Rn⁵⁵⁺ with a weaker or stronger exclusion principle

Rn⁵⁵⁺ (gallium-like radon) has 31 electrons and a fixed nucleus, with H = Σᵢ(−½∇ᵢ² − 86/rᵢ) + W (continuum, nonrelativistic, atomic units), where W sums 1/rᵢⱼ over 465 pairs. Suppose that the electrons were fermions with g spin states: g = 2 is the real case, and g = 31 has the same lowest energy as bosons. Bound the lowest energy E(g) for g = 1, 2, 4, 5, 12 and 31.

Bounds on energies and on their ratios are rounded outwards (lower ones down, upper ones up). Gaps and percentages come from the printed numbers.

Without W, shell n holds gn² particles at −3698/n²:

g | shell populations | Σ 1/(2n²) | E(g) ≥
1 | 1, 4, 9, 16, 1 | 101/50 | −14940
2 | 2, 8, 18, 3 | 99/32 | −22882
4 | 4, 16, 11 | 83/18 | −34104
5 | 5, 20, 6 | 16/3 | −39446
12 | 12, 19 | 67/8 | −61942
31 | 31 | 31/2 | −114638

Smearing the 31 electrons to Gaussians of width s lowers their repulsion, and their difference from a screening charge (charges q shaped like exp(−r²/a²)) has a positive Coulomb energy. Dropping that square gives Onsager's inequality W ≥ Σᵢu(rᵢ) − D, with u(r) = maxₛ[Σq erf(r/√(a² + s²))/r − 1/(√(2π)s)] and D = ΣΣqq′/√(π(a² + a′²)). That leaves independent electrons, whose lowest levels we add up. This holds for every g, with g(2l + 1) places in each level of −½∇² − 86/r + u.

For g = 1, (q, a) = (1.6, 0.026), (5.1, 0.071), (11.3, 0.17), (12.9, 0.3) gives D ≤ 2094.91 and, per electron, the lower bounds 1s −3469.48, 2s −737.92, 2p³ −728.99, 3s −273.52, 3p³ −268.31, 3d⁵ −258.10, 4s −134.25, 4p³ −131.39, 4d⁵ −125.90, 4f⁷ −118.31, 5s −79.50, so E(1) ≥ −10828.91 − 2094.91 ≥ −12924. Hartree–Fock for 1s 2s 2p³ 3s 3p³ 3d⁵ 4s 4p³ 4d⁵ 4f⁷ 5s gives E(1) ≤ −12806.

For g = 2, (q, a) = (1.7, 0.017), (5.3, 0.047), (16.7, 0.12), (7.3, 0.26) gives D ≤ 3257.25 (the unrounded sum of self-energies near 67.8, 238, 927, 81.8 and cross terms near 203, 264, 53.7, 775, 165, 480) and, per electron, the lower bounds 1s² −3352.40, 2s² −672.09, 2p⁶ −654.89, 3s² −246.09, 3p⁶ −237.89, 3d¹⁰ −222.52, 4s² −124.54, 4p −120.83, so E(2) ≥ −16492.95 − 3257.25 ≥ −19751. Hartree–Fock for [Ar] 3d¹⁰ 4s² 4p gives E(2) ≤ −19500.

For g = 4, (q, a) = (2, 0.012), (3.2, 0.027), (12.6, 0.058), (13.1, 0.16) gives D ≤ 4809.98 and, per electron, the lower bounds 1s⁴ −3197.27, 2s⁴ −613.73, 2p¹² −584.57, 3s⁴ −229.75, 3p⁷ −219.29, so E(4) ≥ −24712.87 − 4809.98 ≥ −29523. Hartree–Fock for 1s⁴ 2s⁴ 2p¹² 3s⁴ 3p⁷ gives E(4) ≤ −29070.

For g = 5, (q, a) = (2.2, 0.011), (3.4, 0.024), (16.9, 0.059), (8.4, 0.16) gives D ≤ 5780.04 and, per electron, the lower bounds 1s⁵ −3124.58, 2s⁵ −585.33, 2p¹⁵ −551.20, 3s⁵ −222.63, 3p −211.25, so E(5) ≥ −28141.95 − 5780.04 ≥ −33922. Hartree–Fock for 1s⁵ 2s⁵ 2p¹⁵ 3s⁵ 3p gives E(5) ≤ −33358.

For g = 12, (q, a) = (2.9, 0.0083), (7.5, 0.017), (9.7, 0.052), (10.9, 0.087) gives D ≤ 9017.31 and, per electron, the lower bounds 1s¹² −2879.54, 2s¹² −533.65, 2p⁷ −490.97, so E(12) ≥ −44395.07 − 9017.31 ≥ −53413. Hartree–Fock for 1s¹² 2s¹² 2p⁷ gives E(12) ≤ −52390.

For g = 31, (q, a) = (3.9, 0.0071), (17.1, 0.015), (9.9, 0.029) gives D ≤ 21824.28 (the unrounded sum of self-energies near 855, 7777, 1348 and cross terms near 4534, 1459, 5851) and, per electron, the lower bounds 1s³¹ −2317.68, so E(31) ≥ −71848.08 − 21824.28 ≥ −93673. Hartree–Fock for 1s³¹ gives E(31) ≤ −91198. By hand, 31 copies of exp(−ζr) with ζ = 86 − 5 × 30/16 = 76.625 give −31ζ²/2 ≤ −91006.

Each gap, split by evaluating the steps in the determinant, against its exchange and self-interaction energy X (uncertified):

g | gap | gap/upper bound's size | smearing loss | dropped square | the rest | X | gap/X
1 | 118 | 0.92% | 44 | 73 | 1 | 215 | 0.55
2 | 251 | 1.3% | 111 | 137 | 3 | 269 | 0.93
4 | 453 | 1.6% | 207 | 244 | 2 | 329 | 1.4
5 | 564 | 1.7% | 256 | 304 | 4 | 362 | 1.6
12 | 1023 | 2.0% | 449 | 567 | 7 | 461 | 2.2
31 | 2475 | 2.7% | 1023 | 1433 | 19 | 729 | 3.4

Thomas–Fermi theory would make E proportional to g^(2/3), which ratios of the bounds can test.

g | (g/2)^(2/3) | E(g)/E(2), certified | that scaling is
1 | 0.630 | 0.648 to 0.663 | too small
4 | 1.587 | 1.471 to 1.514 | too large
5 | 1.842 | 1.688 to 1.740 | too large
12 | 3.302 | 2.652 to 2.740 | too large
31 | 6.217 | 4.617 to 4.804 | too large

So the exclusion principle costs Rn⁵⁵⁺ between 71447 and 74173 hartree.